Magnetization curves of an Ising model on the rectangular lattice, with J₁, J₂, J₅ and J₆

The infinite rectangular lattice consists of the integer points (x, y), with metric R² = x² + 2y². Each site has a spin σ = ±1, and H = Σ J σᵢσⱼ, counting each pair once, with couplings labelled by symmetry class.

class | R² | example | pairs per site
1 | 1 | (0,0) to (1,0) | 1
2 | 2 | (0,0) to (0,1) | 1
5 | 6 | (0,0) to (2,1) | 2
6 | 8 | (0,0) to (0,2) | 1

Bound the least energy per site E₀ at each magnetization M from 0 to 1, for (J₁, J₂, J₅, J₆) = (8, 3, 6, 7), (−4, 2, 1, 1), (4, 3, −1, 1), (20, −11, 8, 2) and (5, 3, −1, −1).

With spatial averages M = ⟨σ⟩ and C = ⟨σᵢσⱼ⟩, the energy per site is E = J₁C₁ + J₂C₂ + 2J₅C₅ + J₆C₆. An inequality that holds in every state of a small cluster can be averaged over all the cluster's symmetry images. That makes it a linear constraint on these moments in any configuration, periodic or not. Below, a, b, c, … are the values on a cluster's sites, in order, and brackets give the classes of their pairs. Coexisting domains of two structures attain the chord between their points (M, E). Kanamori's method proves a chord to be E₀ by writing E minus the chord as a sum of nonnegative terms.

For (8, 3, 6, 7), E = 8C₁ + 3C₂ + 12C₅ + 7C₆. A search of periodic cells suggests these structures, with moments (M, C₁, C₂, C₅, C₆):
I: σ = −1 only where x + y ≡ 0 mod 2 (2-site cell); (0, −1, −1, −1, 1); E = −16
II: σ = −1 only where 3x + 2y ≡ 0, 1 mod 6 (6-site cell); (1/3, −1/3, −1/3, −1/3, −1/3); E = −10
III: σ = +1 everywhere; (1, 1, 1, 1, 1); E = 30

On the pair a (0,0), b (2,1) [in class 5], L₁ = ⟨(1−a)(1−b)⟩ = 1 − 2M + C₅ ≥ 0.
On (0,0), (1,0) [in class 1], L₂ = ⟨(1−a)(1−b)⟩ = 1 − 2M + C₁ ≥ 0.
On the triangle a (0,0), b (2,1), c (0,2) [ab, bc in class 5; ac in 6], ⟨(a+b+c)²⟩ = 3 + 4C₅ + 2C₆ ≥ 1, as the sum is odd, so L₃ = 1 + 2C₅ + C₆ ≥ 0.
On (0,0), (0,1), (0,2) [ab, bc in 2; ac in 6], (a+b+c)² ≥ 1 gives L₄ = 1 + 2C₂ + C₆ ≥ 0.
Chord I–II is exact, as E − (18M − 16) = L₁ + 8L₂ + (11/2)L₃ + (3/2)L₄ ≥ 0.
On (0,0), (0,2) [in class 6], L₅ = ⟨(1−a)(1−b)⟩ = 1 − 2M + C₆ ≥ 0.
On (0,0), (0,1) [in class 2], L₆ = ⟨(1−a)(1−b)⟩ = 1 − 2M + C₂ ≥ 0.
Chord II–III is exact, as E − (60M − 30) = 12L₁ + 8L₂ + 7L₅ + 3L₆ ≥ 0.

So in a field, with energy E − hM, M = 0 for 0 < h < 18, M = 1/3 for 18 < h < 60 and M = 1 for h > 60. A linear program at fixed M also bounds E₀, starting from the range that the one-site moment leaves each term alone (Fréchet's inequalities). The table gives its bound at the M of I and II as larger clusters are admitted, and the worst gap there, relative to the 16 by which I beats a random arrangement with the same M, which has E = 0.

M | 0 | 1/3 | gap
each term alone (Fréchet) | −30 | −10 | 88%
plus L on ≤ 3 sites | −16 | −10 | 0

For (−4, 2, 1, 1), E = −4C₁ + 2C₂ + 2C₅ + C₆. The candidates are:
IV: σ = −1 only where y ≡ 0 mod 2 (2-site cell); (0, 1, −1, −1, 1); E = −7
V: σ = −1 only where y ≡ 0 mod 3 (3-site cell); (1/3, 1, −1/3, −1/3, −1/3); E = −17/3
III: M = 1, E = 1

Chord IV–V is exact, as E − (4M − 7) = 2L₁ + L₄ + 4(1 − C₁) ≥ 0.
Chord V–III is exact, as E − (10M − 9) = 2L₁ + L₅ + 2L₆ + 4(1 − C₁) ≥ 0.
So M = 0 for 0 < h < 4, M = 1/3 for 4 < h < 10 and M = 1 for h > 10.

For (4, 3, −1, 1), E = 4C₁ + 3C₂ − 2C₅ + C₆. The candidates are:
VI: σ = −1 only where 2x + y ≡ 0, 1 mod 4 (4-site cell); (0, −1, 0, 0, −1); E = −5
VII: σ = −1 only where x − y ≡ 0 mod 3 (3-site cell); (1/3, −1/3, −1/3, 1/3, −1/3); E = −10/3
III: M = 1, E = 6

On a (0,0), b (1,0), c (2,0), d (0,1), e (1,1), add these lines, whose means follow the arrows:
  −(a + b + d + e) → −4M
  2bc + ab + de → 4C₁
  ad + be → 2C₂
  −2cd → −2C₅
  ae − bd → 0, in a further class 3, with R² = 3
Over 2⁵ states the least sum is −4, so L₇ = 2 − 2M + 2C₁ + C₂ − C₅ ≥ 0.
Chord VI–VII is exact, as E − (5M − 5) = (1/2)L₄ + (1/2)L₅ + 2L₇ ≥ 0.
On the sites of L₃, (a−b+c)² ≥ 1 gives L₈ = 1 − 2C₅ + C₆ ≥ 0.
Chord VII–III is exact, as E − (14M − 8) = 4L₂ + 3L₆ + L₈ ≥ 0.
So M = 0 for 0 < h < 5, M = 1/3 for 5 < h < 14 and M = 1 for h > 14. At M = 0 the linear program's bound, with Fréchet's inequalities always kept, drops from −5 to −6 without L₄ and −8 without L₇. No other single L matters there.

For (20, −11, 8, 2), E = 20C₁ − 11C₂ + 16C₅ + 2C₆. The candidates are:
VIII: σ = −1 only where x ≡ 0, 1 mod 4 (4-site cell); (0, 0, 1, −1, 1); E = −25
IX: σ = −1 only where x ≡ 0 mod 3 (3-site cell); (1/3, −1/3, 1, −1/3, 1); E = −21
III: M = 1, E = 27

On the parallelogram a (0,1), b (0,0), c (−1,0), d (1,1) [bc, da in 1; ab in 2; cd in 5], one of a = b, b ≠ c, c ≠ d, d ≠ a must fail. Their failure rates obey (1 − C₂)/2 + 2(1 + C₁)/2 + (1 + C₅)/2 ≥ 1, or L₉ = 2 + 2C₁ − C₂ + C₅ ≥ 0.
On a (0,−1), b (−2,0), c (−1,0), d (0,0), e (1,0), f (2,0), g (0,1), add:
  −(b + f) − 2(c + d + e) → −8M
  2(bc + cd + de + ef) → 8C₁
  −2(ad + dg) → −4C₂
  2(ab + af + bg + fg) → 8C₅
  2ag → 2C₆
  2ce − (bd + df) → 0, in a further class 4, with R² = 4
Over 2⁷ states the least sum is −10, so L₁₀ = 5 − 4M + 4C₁ − 2C₂ + 4C₅ + C₆ ≥ 0.
Chord VIII–IX is exact, as E − (12M − 25) = 2L₁ + 6L₉ + 2L₁₀ + (1 − C₂) ≥ 0.
On the sites of L₄, (a−b+c)² ≥ 1 gives L₁₁ = 1 − 2C₂ + C₆ ≥ 0.
Chord IX–III is exact, as E − (72M − 45) = 16L₁ + 20L₂ + 2L₁₁ + 7(1 − C₂) ≥ 0.
So M = 0 for 0 < h < 12, M = 1/3 for 12 < h < 72 and M = 1 for h > 72. At M = 0 the linear program's bound drops from −25 to −29 without L₉. No other single L matters there.

For (5, 3, −1, −1), E = 5C₁ + 3C₂ − 2C₅ − C₆. The candidates are:
I: M = 0, E = −7
X: σ = −1 only where x + 2y ≡ 0 mod 4 (4-site cell); (1/2, 0, 0, 1, 1); E = −3
III: M = 1, E = 5

Chord I–X is exact, as E − (8M − 7) = L₂ + L₆ + 2L₇ + (1 − C₆) ≥ 0.
Chord X–III is exact, as E − (16M − 11) = 5L₂ + 3L₆ + 2(1 − C₅) + (1 − C₆) ≥ 0.
So M = 0 for 0 < h < 8, M = 1/2 for 8 < h < 16 and M = 1 for h > 16. At M = 0 the linear program's bound drops from −7 to −11 without L₇. No other single L matters there.

The searches whose results were kept took 0.1 s, with candidate clusters and inequalities already listed.